The Ising ferromagnet in a field on a two-dimensional net with coordination 3 and 5, from its Lee–Yang zeros

The infinite net has sites A, B, C and D in each cell (r₁,r₂). The bonds are A–B, A–C(−1,0), A–D(0,−1), B–C, B–C(0,−1), B–D, B–D(1,−1), C–D, C–D(1,0) and their translates, where a bare letter means cell 0. Relative to all spins up, each bond of unlike spins has weight u = e^(−2βJ) = 1/2, and each down spin z = e^(−2βh) = 2/3. Bound p = lim (ln Z)/N per site.

Bounds, including that on the zeros' angle, are rounded outwards (lower ones down, upper ones up). Gaps come from the printed numbers.

By Lee and Yang all zeros lie at z = e^(iθ), so p is the mean of g(x) = ½ ln(1/9 + (2/3)x) over x = 2 − 2cos θ in [0, 4], and g's derivatives alternate in sign. The cluster expansion p = Σ bₖzᵏ gives cₖ = ⟨cos kθ⟩ = −k bₖ, and then ⟨x⟩ = 2 − 2c₁, ⟨x²⟩ = 6 − 8c₁ + 2c₂, and so on.

A cell has one site of coordination 3 and three sites of coordination 5, nine bonds, two triangles and three four-rings. Expanding the density of down spins on Weitz's tree of self-avoiding walks gives, per cell of four sites:
4b₁ = u³ + 3u⁵, so c₁ = −7/128
4b₂ = (5/2)u⁶ + 3u⁸ − (15/2)u¹⁰, so c₂ = −89/4096
4b₃ = (43/3)u⁹ − 18u¹¹ − 24u¹³ + 29u¹⁵, so c₃ ≈ −0.01287
4b₄ = 15u¹⁰ + (81/4)u¹² − 162u¹⁴ + (189/2)u¹⁶ + 167u¹⁸ − (543/4)u²⁰, so c₄ ≈ −0.01165
4b₅ = 15u¹¹ + 69u¹³ − (1129/5)u¹⁵ − 468u¹⁷ + 1491u¹⁹ − 437u²¹ − 1152u²³ + (3543/5)u²⁵, so c₅ ≈ −0.009756
4b₆ = 17u¹² + 114u¹⁴ − 90u¹⁶ − (11353/6)u¹⁸ + 2274u²⁰ + 6507u²² − 12501u²⁴ + 1527u²⁶ + 8013u²⁸ − (7939/2)u³⁰, so c₆ ≈ −0.008311
The next cₖ are about −0.00734, −0.00657, −0.00600.

For k = 0, 1, …, the moments mₖ = ⟨xᵏ⟩ begin 1, 135/64, 13095/2048, 1402839/65536, then about 75.0908, 270.699. The means of (4 − x)xᵏ begin 121/64, 4185/2048, 273321/65536, then about 10.5317, 29.6646. These means, and the rules and series below, use the unrounded cₖ.

A Gauss, Radau or Lobatto rule replaces the spectrum by a few weighted nodes with the same moments up to order K, fixing none, one or both ends of x's range as nodes. The others are the roots of a polynomial that is orthogonal under the weight which vanishes at those ends. The rule integrates a Hermite interpolant of g, whose remainder has one sign, so rules with a node at 0 give lower bounds and the others upper bounds.
K = 1: Lobatto gives (121/256) g(0) + (135/256) g(4) ≈ −0.519 + 0.269, so p ≥ −0.250.
   Gauss gives g(135/64), so p ≤ 0.209.
K = 2: Radau gives (59/194) g(0) + (135/194) g(97/32) ≈ −0.334 + 0.263, so p ≥ −0.071.
   Radau gives 0.64766 g(1.0808) + 0.3523 g(4) ≈ −0.0597 + 0.1800, so p ≤ 0.121.
K = 3: Lobatto gives 0.22235 g(0) + 0.5111 g(2.041) + 0.26658 g(4) ≈ −0.2443 + 0.0988 + 0.1362, so p ≥ −0.010.
   Gauss, from the roots of 18880x² − 76878x + 41445, gives 0.47371 g(0.63955) + 0.5263 g(3.432) ≈ −0.1471 + 0.2303, so p ≤ 0.084.
K = 4: Radau, from the roots of 3143680x² − 15852960x + 16152687, gives 0.1742 g(0) + 0.4006 g(1.417) + 0.4252 g(3.626) ≈ −0.1914 + 0.0109 + 0.1972, so p ≥ 0.016.
   Radau, from the roots of x² − 3.0705x + 1.1128, gives 0.3716 g(0.4198) + 0.4152 g(2.651) + 0.2132 g(4) ≈ −0.174 + 0.131 + 0.109, so p ≤ 0.066.

Gaps are relative to the last row's midpoint, p ≈ 0.0436.
K | p ≥ | p ≤ | gap/p
5 | 0.029 | 0.056 | 62%
6 | 0.035 | 0.051 | 37%
7 | 0.0389 | 0.0479 | 21%
8 | 0.0409 | 0.0462 | 12%
9 | 0.0420 | 0.0452 | 7.3%
These rules and 9 exact moments took 1 s. Up to K = 3 the lower rules don't beat the trivial p ≥ 0. The cluster expansion begins 7/192 + 89/18432 + 1687/1327104 + 48881/84934656 ≈ 0.04313. Over a range of z, until the bounds grow wide, K = 8 gives:
z | p ≥ | p ≤
1/10 | 0.005581 | 0.005582
1/4 | 0.014431 | 0.014433
1/2 | 0.03066 | 0.03108
2/3 | 0.0409 | 0.0462

The magnetization is M = ⟨(5/9)/(1/9 + (2/3)x)⟩. That function's derivatives have the opposite signs, so the K = 9 rules swap sides and give 0.860 ≤ M ≤ 0.922. The lowest node of the upper rule for p, x = 0.10986, proves that zeros come within 0.333 radians of z = 1.